Grand potential of free fermions on the medial trellis lattice with two types of bond at T = 1

The infinite medial trellis lattice has sites A to E in each cell (r₁,r₂). With a bare letter meaning cell 0, the bonds of type 1 are the translates of A–B, A–B(1,0), A–D(1,−1), A–E(0,−1), B–C, B–C(−1,0), C–D and C–E; those of type 2 are the translates of D–E and D–E(−1,0). Spinless fermions hop with the one-particle matrix h, whose elements are −2 on type 1 and −1 on type 2, with site energies 0 on A, B, C and 2 on D, E measured from the chemical potential. With Boltzmann's constant 1, bound W = 2/5 − T ln 2 − Ω, where Ω is the grand potential per site.

Bounds are rounded outwards (lower ones down, upper ones up), and the gaps between them come from the printed numbers.

Over h's eigenvalues ε, Ω = ⟨ε⟩/2 − T⟨ln 2cosh(ε/2T)⟩. So W is the mean of g(x) = ln cosh((1/2)√x) over the spectrum of x = h². As a sum of T ln(1 + x/ν²) over Matsubara frequencies ν, g has derivatives of alternating sign. The largest absolute row sum of h is 8, so x ≤ 64.

Summing the squares in a row of hᵏ gives the diagonal of h²ᵏ.
At A and C, h²: 4×2² = 16; h⁴: 16² + 8² + 6×4² + 4×2² = 432; h⁶: 2×64² + 2×44² + 5×16² + 4×10² + 7×8² + 2×4² = 14224.
At B, h²: 4×2² = 16; h⁴: 16² + 2×8² + 8×4² = 512; h⁶: 4×64² + 6×16² + 4×8² + 8×4² = 18304; h⁸: 512² + 2×320² + 8×156² + 2×64² + 4×48² + 8×36² + 4×16² + 8×8² = 690944.
At D and E, h²: 3×2² + 2×1² = 14; h⁴: 14² + 4×4² + 4×2² + 2×1² = 278; h⁶: 2×44² + 36² + 2×16² + 2×15² + 4×10² + 4×8² + 4×4² + 2×2² + 2×1² = 6860.

For k = 0, 1, …, the moments mₖ = ⟨xᵏ⟩ begin 1, 76/5, 1932/5, 60472/5, 2137228/5, 81280616/5, 3235365432/5, 132719070448/5. The means of (64 − x)xᵏ begin 244/5, 2932/5, 63176/5, 346596, 55501976/5, 1966593992/5.

A Gauss, Radau or Lobatto rule replaces the spectrum by a few weighted nodes with the same moments up to order K, fixing none, one or both ends of x's range as nodes. The others are the roots of a polynomial that is orthogonal under the weight which vanishes at those ends. The rule integrates a Hermite interpolant of g, whose remainder has one sign, so rules with a node at 0 give lower bounds and the others upper bounds.
K = 1: Lobatto gives (61/80) g(0) + (19/80) g(64), so W ≥ 0.785.
   Gauss gives g(76/5), so W ≤ 1.277.
K = 2: Radau gives (971/2415) g(0) + 0.5979 g(483/19), so W ≥ 1.096.
   Radau gives 0.9388 g(733/61) + 0.06124 g(64) ≈ 1.005 + 0.203, so W ≤ 1.208.
K = 3: Lobatto gives 0.3373 g(0) + 0.64106 g(21.547) + 0.02167 g(64) ≈ 0 + 1.0497 + 0.0717, so W ≥ 1.121.
   Gauss, from the roots of 971x² − 38882x + 215812, gives 0.6804 g(6.657) + 0.3196 g(33.39) ≈ 0.456 + 0.703, so W ≤ 1.159.
K = 4: Radau, from the roots of 53953x² − 2849839x + 29516357, gives 0.2387 g(0) + 0.580621 g(14.1453) + 0.18066 g(38.676) ≈ 0 + 0.7028 + 0.4369, so W ≥ 1.139.
   Radau, from the roots of 426145x² − 14850943x + 68118149, gives 0.6045 g(5.434) + 0.3873 g(29.42) + 0.008163 g(64) ≈ 0.342 + 0.784 + 0.027, so W ≤ 1.153.

Gaps are relative to the last row's midpoint, W ≈ 1.14, and some odd K are skipped.
K | W ≥ | W ≤ | gap/W
5 | 1.1414 | 1.1455 | 0.36%
6 | 1.1433 | 1.1448 | 0.13%
7 | 1.14359 | 1.14418 | 0.052%
8 | 1.14390 | 1.14410 | 0.018%
10 | 1.143956 | 1.143985 | 0.0025%
12 | 1.1439648 | 1.1439688 | 0.00035%
14 | 1.14396622 | 1.14396684 | 5.4×10⁻⁵%
These rules and 20 exact moments took 0.2 s. The high-temperature series begins 19/10 − 161/80 + 7559/1800 − 9083219/806400 ≈ −7.177, with growing terms. Over a range of T, K = 8 gives:
T | W ≥ | W ≤
4 | 0.447077 | 0.447078
2 | 0.779029 | 0.779030
1 | 1.14390 | 1.14410
1/2 | 1.4107 | 1.4155
1/4 | 1.559 | 1.578

Now reverse the hopping's sign on the bond A–B and its translates.
At A, h²: 4×2² = 16; h⁴: 16² + 6×4² + 4×2² = 368; h⁶: 2×48² + 2×44² + 16² + 7×8² + 4×6² + 2×4² = 9360.
At B, h²: 4×2² = 16; h⁴: 16² + 8×4² = 384; h⁶: 4×48² + 16² + 6×8² + 8×4² = 9984.
At C, h²: 4×2² = 16; h⁴: 16² + 6×4² + 4×2² = 368; h⁶: 2×48² + 2×44² + 4×10² + 7×8² + 2×4² = 9360.
At D and E, h²: 3×2² + 2×1² = 14; h⁴: 14² + 4×4² + 4×2² + 2×1² = 278; h⁶: 2×44² + 36² + 2×15² + 2×10² + 5×8² + 2×6² + 4×4² + 2×2² + 2×1² = 6284.
The moments become 1, 76/5, 1676/5, 41272/5, 1068172/5, 28489576/5, …, first differing at m₂. With the same K for both models, it takes K = 4 to prove that this lowers Ω, by W ≥ 1.172 against the old bound, W ≤ 1.153.